Moment hierarchy for the spin-1/2 Heisenberg model on the diamond-decorated body-centred cubic lattice, J = (1, 1)

Spins 1/2 sit on the infinite body-centred cubic lattice with every bond replaced by a bonded pair of sites, each joined to both its ends. Its 3D cell has nine sites (A, B1 to B8), and B1(1,0,0) is B1 shifted by (1,0,0) cells. Each cell's 20 bonds form two symmetry classes:
class 1, J₁ = 1: A–B1, A–B1(1,0,0), A–B2, A–B2(−1,−1,−1), A–B3, A–B3(0,0,1), A–B4, A–B4(0,1,0), A–B5, A–B5(0,0,1), A–B6, A–B6(0,1,0), A–B7, A–B7(1,0,0), A–B8, A–B8(−1,−1,−1) (making a connected net)
class 2, J₂ = 1: B1–B7, B2–B8, B3–B5, B4–B6 (making dimers)
H = Σ J Sᵢ·Sⱼ counts each bond once, with ħ = 1. Bound the ground-state energy per site, e.

Bounds and proved ranges are rounded outwards (lower ends down, upper ends up), and a tiny safety margin can shift even round values. Gaps and percentages come from the printed numbers.

Let c₁, c₂ be the means of ⟨S·S⟩ over each class. Then e = (16/9)c₁ + (4/9)c₂. Adding angular momenta shows 16c₁ ≥ −9/2 on a 16-arm star and 2c₁ + c₂ ≥ −3/4 on a triangle (A, B1, B7). Multiplying by 1/18 and 4/9 and summing gives e ≥ −0.5834.

Any state bounds e from above. These repeat a unit along the given cell vectors, perhaps with commuting or disjoint gates on top, so that interval arithmetic can evaluate them on the infinite lattice.
optimized unit | repeated by | e ≤
nine unentangled spins | (1,0,0) (0,1,0) (0,0,1) | −0.3333
nine spins with 20 commuting gates exp(−iθSᶻSᶻ), one a bond, in local axes | (1,0,0) (0,1,0) (0,0,1) | −0.3854
one 16-site and one 2-site cluster | (1,1,0) (1,0,1) (0,1,1) | −0.3888
one 16-site and one 2-site cluster joined by two 4-site gates | (1,1,0) (1,0,1) (0,1,1) | −0.3888

The matrix ⟨P†Q⟩ over any list of operators is positive semidefinite in every state. A ground state averaged over symmetries keeps its energy, so entries can be equated under translations and 96 point operations, and many vanish or coincide by spin symmetries and time reversal. Optimizing over the remaining entries, or moments, is a semidefinite program, whose dual certificate is verified in interval arithmetic. Lists are centred on A and B1, with 1 included, and reach is the sum of an operator's sites' distances from the centre, in bonds. For example, with A, B1, B2 as sites 0 to 2, the matrix's real part, summed over components, includes
P \ Q | S₀ | S₁ | S₂ | iS₀×S₁ | iS₀×S₂
S₀ | 3/4 | c₁ | c₁ | −c₁ | −c₁
S₁ | c₁ | 3/4 | ⟨S₁·S₂⟩ | c₁ | 0
S₂ | c₁ | ⟨S₁·S₂⟩ | 3/4 | 0 | c₁
iS₀×S₁ | −c₁ | c₁ | 0 | 3/8 − (1/2)c₁ | (1/2)⟨S₁·S₂⟩
iS₀×S₂ | −c₁ | 0 | c₁ | (1/2)⟨S₁·S₂⟩ | 3/8 − (1/2)c₁

rung | operators added (how many at each centre) | moments | e ≥ | relative gap to −0.3888 | uncertified c₁, c₂ | seconds
1 | Sᵢ to reach 1 (17+4) | 9 | −1.0001 | 157% | −0.75, 0.75 | <0.1
2 | Sᵢ to reach 2 (25+32) | 33 | −1.0001 | 157% | −0.75, 0.75 | <0.1
3 | Sᵢ·Sⱼ on bonds to reach 5 (152+75) | 185 | −0.5834 | 50% | −0.28, −0.19 | 0.5
4 | Sᵢ×Sⱼ on bonds to reach 4 (40+47) | 308 | −0.4895 | 26% | −0.21, −0.26 | 0.8
5 | rank-2 SᵢSⱼ on bonds to reach 4 (40+47) | 308 | −0.4876 | 25% | −0.23, −0.17 | 0.9
6 | products of spins two steps apart to reach 3 (360+171) | 1018 | −0.4454 | 15% | −0.19, −0.25 | 5
7 | Sᵢ to reach 4 (163+218); Sᵢ·Sⱼ on bonds to reach 8 (320+357); Sᵢ×Sⱼ on bonds to reach 6 (208+75); rank-2 SᵢSⱼ on bonds to reach 8 (320+357) | 3980 | −0.4449 | 14% | −0.18, −0.27 | 98
Rank 2 is the symmetric traceless part of the tensor product, and pairs two steps apart get all three products. The levels of a bond require −c₂ ≥ −0.25, but rungs 1 and 2 have −0.75 and −0.75. Rung 3 has 0.19.

Starting from rung 6's −0.4454, each group of operators is either dropped or extended by one shell, and the extensions' gains were used to choose rung 7:
operators | e ≥ if dropped | next reach (how many) | moments | e ≥ if extended
Sᵢ | −0.4575 | 3 (137+46) | 1065 | −0.4450
Sᵢ·Sⱼ on bonds | −0.4642 | 6 (208+75) | 1139 | −0.4454
Sᵢ×Sⱼ on bonds | −0.4531 | 5 (152+75) | 1560 | −0.4454
rank-2 SᵢSⱼ on bonds | −0.4461 | 5 (152+75) | 1560 | −0.4454
products of spins two steps apart | −0.4876 | not run | – | –
Dropping products of spins two steps apart costs most, 0.0422 or 75% of that rung's gap. Of the extensions that were run, that of Sᵢ gains most, 0.0004 or 0.71% of that rung's gap. Adding Sᵢ·Sⱼ on bonds gained 0.4167 at first, but only 0.0188 of that is lost by dropping them now.

Rung 7 raises the −0.5834 worked out above to −0.4449, with a separate certificate that isn't printed. So −0.4449 ≤ e ≤ −0.3888, which is 0.0555 to 0.1116 below the unentangled state's −0.3333. Diagonalizing 18 sites with periods (1,1,0) (1,0,1) (0,1,1) gives an uncertified −0.3889. Minimizing and maximizing a mean under rung 6 and e ≤ −0.3888 bounds it too.
symmetry-averaged mean | rung 7, uncertified | best trial state | proved range
c₁ | −0.184 | −0.062 | −0.279 to −0.062
c₂ | −0.266 | −0.625 | −0.626 to 0.242
S·S on A–A(1,0,0) (2 steps) | 0.163 | not run | ≥ −0.207
S·S on A–B1(0,−1,0) (3 steps) | −0.121 | not run | −0.279 to 0.160
S·S on A–B1(0,1,0) (3 steps) | −0.119 | not run | −0.279 to 0.115
S·S on A–A(1,1,0) (4 steps) | 0.174 | not run | ≥ −0.674
S·S on A–A(1,−1,0) (4 steps) | 0.164 | not run | not run

At other values of the spin S, rung 6 and a state with commuting gates, its repeating unit and angles chosen afresh for each row, give these bounds, beside the rung's uncertified means, all divided by S²:
S | e/S² ≥ | e/S² ≤ | relative gap | c₁ | c₂ | S·S on A–A(1,0,0)
1 | −1.5487 | −1.4348 | 7.9% | −0.78 | −0.38 | 0.88
3/2 | −1.4544 | −1.4003 | 3.9% | −0.84 | 0.08 | 0.93
2 | −1.4149 | −1.3834 | 2.3% | −0.87 | 0.31 | 0.95
5/2 | −1.3941 | −1.3732 | 1.5% | −0.90 | 0.45 | 0.96
3 | −1.3814 | −1.3665 | 1.1% | −0.91 | 0.55 | 0.97